A quantum dot of eleven unit cubes in three layers

Layer 1:
· · · ·
A · B ·
C · · ·
D · · ·

Layer 2:
· · · ·
· · E ·
F G H I
· · · ·

Layer 3:
· · J ·
· · K ·
· · · ·
· · · ·

Layers are stacked along z, with x to the right and y up the page. Bound the lowest eigenvalue λ of the continuum −∇² in the union of A to K, with ψ = 0 on its surface. Where is the coarse lower bound's slack?

Bounds are rounded outwards (lower ones down, upper ones up). Gaps come from the printed bounds.

Enlarging the dot lowers λ, so the enclosing 4×4×3 box gives λ ≥ π²(1/16 + 1/16 + 1/9) ≥ 2.330. The ball of the same volume 11, with a radius just under 1.3797, lies lower too (Faber–Krahn), so λ ≥ π²/1.3797² ≥ 5.184. Along a wall-to-wall chord of length ℓ, the kinetic energy is at least π²/ℓ² per unit probability. Summed over the axis-parallel chords through a point, 1/ℓ² is 1/16 + 1/4 + 1 = 21/16 in F and H; 1/9 + 1/4 + 1 = 49/36 in C, E and K; 1/16 + 1 + 1 = 33/16 in G and I; 1/9 + 1 + 1 = 19/9 in A, B and D; 1/4 + 1 + 1 = 9/4 in J. So λ ≥ 21π²/16 ≥ 12.95.

A plane section, which costs at least its own lowest level (certified separately), can replace two of the chords. Each cube then pays for its section and for the chord normal to it.

normal | sections and their lower bounds | a cheapest cube | λ ≥
x | BEHJK 7.68; ACDF 8.10; G, I 19.73 | H: 7.68 + π²/16 | 8.29
y | CFGHI 9.31; BEK 10.96; A, D, J 19.73 | C: 9.31 + π²/9 | 10.40
z | EFGHI 8.03; ACD 10.96; JK 12.33; B 19.73 | E: 8.03 + π²/9 | 9.12

The inscribed 4×1×1 box FGHI gives λ ≤ 33π²/16 ≤ 20.36. A better trial state mixes the normalized ground states of four boxes, each extended by zero: u₁ on FGHI (4×1×1, level 20.36), u₂ on BEK (1×1×3, level 20.84), u₃ on EH (1×2×1, level 22.21) and u₄ on JK (1×2×1, level 22.21). Where they overlap, (∫uᵢuⱼ, ∫∇uᵢ·∇uⱼ) is (0.347, 4.51) for u₁u₃; (0.429, 5.78) for u₂u₃; (0.214, 2.89) for u₂u₄. These are rounded to the safe side, and ψ = 9u₁ + 10u₂ + 10u₃ + 3u₄ has ∫ψ² ≥ 451.1 and ∫|∇ψ|² ≤ 8295.25, so λ ≤ 18.39.

Hersch's method gives each shared face its own number p, and adds p∫ψ² over that face to the energy on one side and −p∫ψ² on the other, which changes nothing in total. Each cube then separates into intervals with these Robin coefficients at their ends (∞ at walls), and λ is at least the lowest cube's level. The table gives each interval's two coefficients and its ground state, with rounded constants and coordinates measured within the cube, and adds up the exact levels, each rounded down.

cube | x ends: ground state | y | z | level ≥
A | (∞, ∞): sin(πx) | (−2.2, ∞): sinh(2.14(1−y)) | (∞, ∞): sin(πz) | 9.86 − 4.58 + 9.86 = 15.14
B | (∞, ∞): sin(πx) | (∞, ∞): sin(πy) | (∞, −2.2): sinh(2.14z) | 9.86 + 9.86 − 4.58 = 15.14
C | (∞, ∞): sin(πx) | (2.2, 2.2): cos(1.78y − 0.89) | (∞, −0.2): sin(1.43z) | 9.86 + 3.17 + 2.05 = 15.08
D | (∞, ∞): sin(πx) | (∞, −2.2): sinh(2.14y) | (∞, ∞): sin(πz) | 9.86 − 4.58 + 9.86 = 15.14
E | (∞, ∞): sin(πx) | (0.2, ∞): sin(1.69(1−y)) | (2.2, 1): cos(1.54z − 0.96) | 9.86 + 2.85 + 2.36 = 15.07
F | (∞, 0): sin(πx/2) | (∞, ∞): sin(πy) | (0.2, ∞): sin(1.69(1−z)) | 2.46 + 9.86 + 2.85 = 15.17
G | (0, −2.1): cosh(2.16x) | (∞, ∞): sin(πy) | (∞, ∞): sin(πz) | −4.66 + 9.86 + 9.86 = 15.06
H | (2.1, 2.2): cos(1.77x − 0.87) | (∞, −0.2): sin(1.43y) | (∞, ∞): sin(πz) | 3.11 + 2.05 + 9.86 = 15.02
I | (−2.2, ∞): sinh(2.14(1−x)) | (∞, ∞): sin(πy) | (∞, ∞): sin(πz) | −4.58 + 9.86 + 9.86 = 15.14
J | (∞, ∞): sin(πx) | (−2.2, ∞): sinh(2.14(1−y)) | (∞, ∞): sin(πz) | 9.86 − 4.58 + 9.86 = 15.14
K | (∞, ∞): sin(πx) | (∞, 2.2): sin(2.33y) | (−1, ∞): (1−z) | 9.86 + 5.41 = 15.27

Hence λ ≥ 15.02, set by H, which beats the planes' 10.40. Subdividing tightens this. Each row below uses the optimal p on its grid for the lower bound, and Rayleigh–Ritz with piecewise triquadratic functions for the upper one. Graded parts grow as 1:3:5 from both ends.

parts per side | numbers p | functions | lower | upper | gap/upper | time
1 | 10 | 21 | 15.09 | 17.05 | 11% | 10 ms
2 equal | 172 | 387 | 15.47 | 16.76 | 7.7% | 30 ms
4 equal | 1744 | 4263 | 15.99 | 16.60 | 3.7% | 0.4 s
4 graded | 1744 | 4263 | 16.16 | 16.57 | 2.5% | 0.3 s
6 graded | 6300 | 15851 | 16.33 | 16.54 | 1.3% | 1.6 s

With undivided cubes, the best p makes all 11 levels equal, and their Lagrange multipliers act as probabilities. On the best trial state the 11 inequalities have a total slack of 16.54 − 15.09 ≈ 1.5. The shares, uncertified, are:

cube | multiplier | trial probability | slack
E | 39.8% | 41.1% | 41.4%
H | 34.5% | 37.3% | 35.8%
K | 11.0% | 8.1% | 12.5%
G | 4.6% | 4.6% | 2.9%
B | 3.5% | 3.6% | 2.6%
I | 3.6% | 3.4% | 2.6%
J | 2.0% | 0.8% | 0.8%
F | 0.5% | 0.6% | 0.9%
the other three together | 0.5% | 0.5% | 0.5%